Metropolis dynamics of a binary source with two bits of memory

A doubly infinite stationary sequence of bits continues with a 1 after 00, 01, 10 and 11 with probabilities 1/4, 1/3, 3/4 and 2/3. Each site flips at the rate min(1, new probability/old probability). Bound the generator's gap Δ in equilibrium.

All bounds are rounded outwards (lower ones down, upper ones up), and the certificate's g − Σa is rounded down. The percentage width comes from the printed bounds, as does the percentage after “at least”, which is rounded down.

Minus the generator is H = Σhᵢ, where hᵢ flips site i (the dot), and is a projector times the sum g of its two rates:
context | 0 → 1 | 1 → 0 | g
00·00 | 8/81 | 1 | 89/81
00·01 00·11 01·11 10·00 11·00 11·10 | 8/9 | 1 | 17/9
00·10 01·00 01·10 | 2/9 | 1 | 11/9
01·01 10·10 | 1 | 1/2 | 3/2
10·01 10·11 11·01 | 1 | 1/8 | 9/8
11·11 | 1 | 9/32 | 41/32

Path coupling gives Δ ≥ κ if a one-site difference between two copies always heals faster, by κ, than it spreads. It spreads to a neighbour at the difference of that neighbour's two flip rates. The worst contexts, one for each net rate:
context | healing rate | spreading rates at offsets −2,−1,1,2 | net
0100·0010 | 89/81 | 7/9, 1/9, 1/9, 7/9 | −55/81
0000·0010 | 89/81 | 64/81, 10/81, 1/9, 7/9 | −19/27
0100·1010 | 11/9 | 7/9, 0, 1/2, 2/3 | −13/18
0000·0000 | 89/81 | 64/81, 10/81, 10/81, 64/81 | −59/81
0000·1010 | 11/9 | 64/81, 0, 1/2, 2/3 | −119/162
So it fails.

On 2 free sites (in parentheses) between fixed ones, the slowest blocks of H are
00(00,01,10,11)00: [[16,−8,−8,0], [−81,99,0,−18], [−81,0,99,−18], [0,−81,−81,162]]/81, characteristic polynomial x(9x − 11)(729x² − 2493x + 1778), eigenvalues 0, 1.01, 11/9, 2.41
00(00,01,10,11)01 (and 1 more with this spectrum): [[160,−144,−16,0], [−162,198,0,−36], [−162,0,324,−162], [0,−162,−81,243]]/162, characteristic polynomial x(1458x³ − 8325x² + 14918x − 8319), eigenvalues 0, 1.12, 1.87, 2.72
01(00,01,10,11)01 (and 1 more with this spectrum): [[88,−72,−16,0], [−9,25,0,−16], [−72,0,144,−72], [0,−72,−9,81]]/72, eigenvalues 0, 9/8, 11/9, 169/72
10(00,01,10,11)11 (and 1 more with this spectrum): [[136,−64,−72,0], [−72,144,0,−72], [−9,0,73,−64], [0,−9,−72,81]]/72, eigenvalues 0, 9/8, 17/9, 217/72
11(00,01,10,11)11: [[64,−32,−32,0], [−4,36,0,−32], [−4,0,36,−32], [0,−9,−9,18]]/32, characteristic polynomial x(8x − 9)(128x² − 472x + 409), eigenvalues 0, 9/8, (59 − √209)/32, (59 + √209)/32

On 3 free sites, the slowest blocks of H are
00(000,001,010,011,100,101,110,111)00: [[24,−8,−8,0,−8,0,0,0], [−81,171,0,−18,0,−72,0,0], [−81,0,117,−18,0,0,−18,0], [0,−81,−81,234,0,0,0,−72], [−81,0,0,0,171,−72,−18,0], [0,−81,0,0,−81,180,0,−18], [0,0,−81,0,−81,0,234,−72], [0,0,0,−81,0,−81,−81,243]]/81, eigenvalues 0, 0.765, 1.18, 17/9, 2.13, …
10(000,001,010,011,100,101,110,111)01: [[1216,−576,−64,0,−576,0,0,0], [−648,1440,0,−144,0,−648,0,0], [−648,0,1944,−648,0,0,−648,0], [0,−648,−324,1620,0,0,0,−648], [−648,0,0,0,1440,−648,−144,0], [0,−81,0,0,−81,306,0,−144], [0,0,−324,0,−648,0,1620,−648], [0,0,0,−81,0,−648,−81,810]]/648, eigenvalues 0, 0.772, 1.22, (85 − √313)/36, 2.06, …

A short certificate, checked exactly, is M = 0.5{h₁,h₂} + 0.5{h₂,h₃} + {h₁,h₃} + ΣᵢΣ_P aᵢ(P) g(P) Pᵢ ≥ 0, where h = Σg(P) P, with one projector P for each context:
context | g | a₁, a₂, a₃ | g − Σa
00·00 | 89/81 | 0.4, 0.1, 0.35 | 0.248
00·01 | 17/9 | 0.85, 0.05, 0.74 | 0.248
00·10 | 11/9 | 0.6, 0.1, 0.28 | 0.242
00·11 | 17/9 | 1.3, −0.15, 0.49 | 0.248
01·00 | 11/9 | 0.3, 0.1, 0.58 | 0.242
01·01 | 3/2 | 0.6, −0.1, 0.76 | 0.24
01·10 | 11/9 | 0.45, 0.05, 0.48 | 0.242
01·11 | 17/9 | 0.7, 0.2, 0.74 | 0.248
10·00 | 17/9 | 0.75, 0.05, 0.84 | 0.248
10·01 | 9/8 | 0.48, −0.08, 0.48 | 0.245
10·10 | 3/2 | 0.8, −0.1, 0.56 | 0.24
10·11 | 9/8 | 0.4, 0.15, 0.33 | 0.245
11·00 | 17/9 | 0.5, −0.15, 1.29 | 0.248
11·01 | 9/8 | 0.3, 0.15, 0.43 | 0.245
11·10 | 17/9 | 0.8, 0.2, 0.64 | 0.248
11·11 | 41/32 | 0.4, 0.2, 0.44 | 0.24125
The anticommutators have total weight 1 at each distance up to 2, as in H², and farther terms commute and have products ≥ 0. So the translates of M add up to at most H² − 0.24H, and Δ ≥ 0.24.

The transfer matrix on 00, 01, 10, 11 is [[9,3,0,0], [0,0,8,4], [3,9,0,0], [0,0,4,8]]/12. From (3x − 2)(x − 1)(4x² + x − 1) = 0 its top eigenvalue is 1, with eigenvector (1, 1, 1, 1). So P(000) = 3/16, P(001) = 1/16, P(010) = 1/6, P(011) = 1/12, P(100) = 1/16, P(101) = 3/16, P(110) = 1/12, P(111) = 1/6.

Upper bounds. A test function Σₓe^(ikx)uₓ gives Δ ≤ f/S, its Dirichlet form over its variance, per site. Below, [w] is 1 where the string w occurs and 0 elsewhere. For u = [0] at k = 0, f sums probability × rate × |change|² over one direction of each move that contributes: 00(1→0) 1/16 × 1 × 1; 10(1→0)00 1/32 × 1 × 1; 10(1→0)01 3/32 × 1/8 × 1; 10(1→0)10 1/48 × 1/2 × 1; 10(1→0)11 1/24 × 1/8 × 1; 1(1→0)00 1/48 × 1 × 1; 01(1→0)01 1/48 × 1/2 × 1; 01(1→0)1 1/18 × 1 × 1; 11(1→0)01 1/24 × 1/8 × 1; 11(1→0)10 1/27 × 1 × 1; 11(1→0)11 2/27 × 9/32 × 1. S is the Fourier sum of the covariances at all distances. The best few distinct bounds from each length of string, with k the best multiple of π/2 or π/3 for each u:
u | mean | covariance at distance 0, 1, … | k | S | f | Δ ≤
[0] | 1/2 | 1/4, 0, 5/48 | 0 | 5/8 | 1873/6912 | 0.434
[00] | 1/4 | 3/16, 1/8, 5/64 | 0 | 29/32 | 79/192 | 79/174
[01] | 1/4 | 3/16, −1/16, 1/16 | π | 5/8 | 2377/6912 | 0.551
[000] | 3/16 | 39/256, 27/256, 9/128 | 0 | 393/512 | 305/768 | 0.518
[101] | 3/16 | 39/256, −9/256, 15/256 | π | 309/640 | 439/1728 | 0.527
[0000] | 9/64 | 495/4096, 351/4096, 243/4096, 81/2048 | 0 | 5229/8192 | 281/768 | 0.574
Optimizing u on 3, 4, 5, 7, 9 sites (4, 8, 16, 64, 256 parameters, 0.4 s) gives Δ ≤ 0.397, 0.394, 0.386, 0.383, 0.383 at k = 0.

Lower bounds. Let εₘ be the least nonzero level of m consecutive terms with the worst fixed boundary. Terms more than 2 apart commute, so their products are ≥ 0, and ‖h‖ ≤ 17/9. Squaring the block and adding its translates, as Knabe did, then gives Δ ≥ (mεₘ − 2² × 17/9)/(m − 2), which no length below makes positive. More flexibly, a semidefinite program makes Σᵢⱼhᵢhⱼ/(m − |i − j|) − γΣhᵢ/m + Y⊗1 − 1⊗Y ≥ 0 on the block, where Y acts on the excited states of m − 1 terms, within each class of strings that they connect. Over all translates Y cancels and only distant products are missing, so H² ≥ γH and Δ ≥ γ.
m | largest matrix | εₘ ≥ | that boundary | unknowns in Y | γ | seconds
3 | 8 | 0.7654 | 00…00 | 96 | 0.283 | 0.06
4 | 16 | 0.6887 | 00…00 | 448 | 0.315 | 0.1
5 | 32 | 0.5930 | 00…00 | 1920 | 0.347 | 2
6 | 64 | 0.5491 | 00…00 | 7936 | 0.360 | 82
7 | 128 | 0.5064 | 00…00 | – | not run | 0.1
8 | 256 | 0.4831 | 00…00 | – | not run | 0.5

What mattered at m = 5. Each version of that inequality is limited by a worst block state (uncertified), whose products at distance 0, 1, … add up to about the best γ, in units of its energy. With Y = 0 it has 23, 5, 44, 5, 23% of its energy on successive terms (averaged over degenerate states), whereas Y forces equal shares.
version | % of its energy in the leading contexts | products by distance | γ
Y = 0 | 00·01: 30, 10·00: 30, 00·00: 11, 10·01: 6, the rest: 23 | 1.672, −0.071, −1.500, 0.002, 0.009 | 0.112
no products beyond distance 2 | 00·00: 33, 10·01: 14, 00·01: 13, 10·00: 13, the rest: 27 | 1.392, −0.055, −1.048 | 0.288
full | 00·00: 21.8, 00·01: 17.5, 10·00: 17.5, 10·01: 8.0, the rest: 35.2 | 1.506, −0.055, −1.132, 0.012, 0.017 | 0.347

So 0.360 ≤ Δ ≤ 0.383, a width of 6.0% of the upper bound. The level ε₈ exceeds Δ by at least 26%.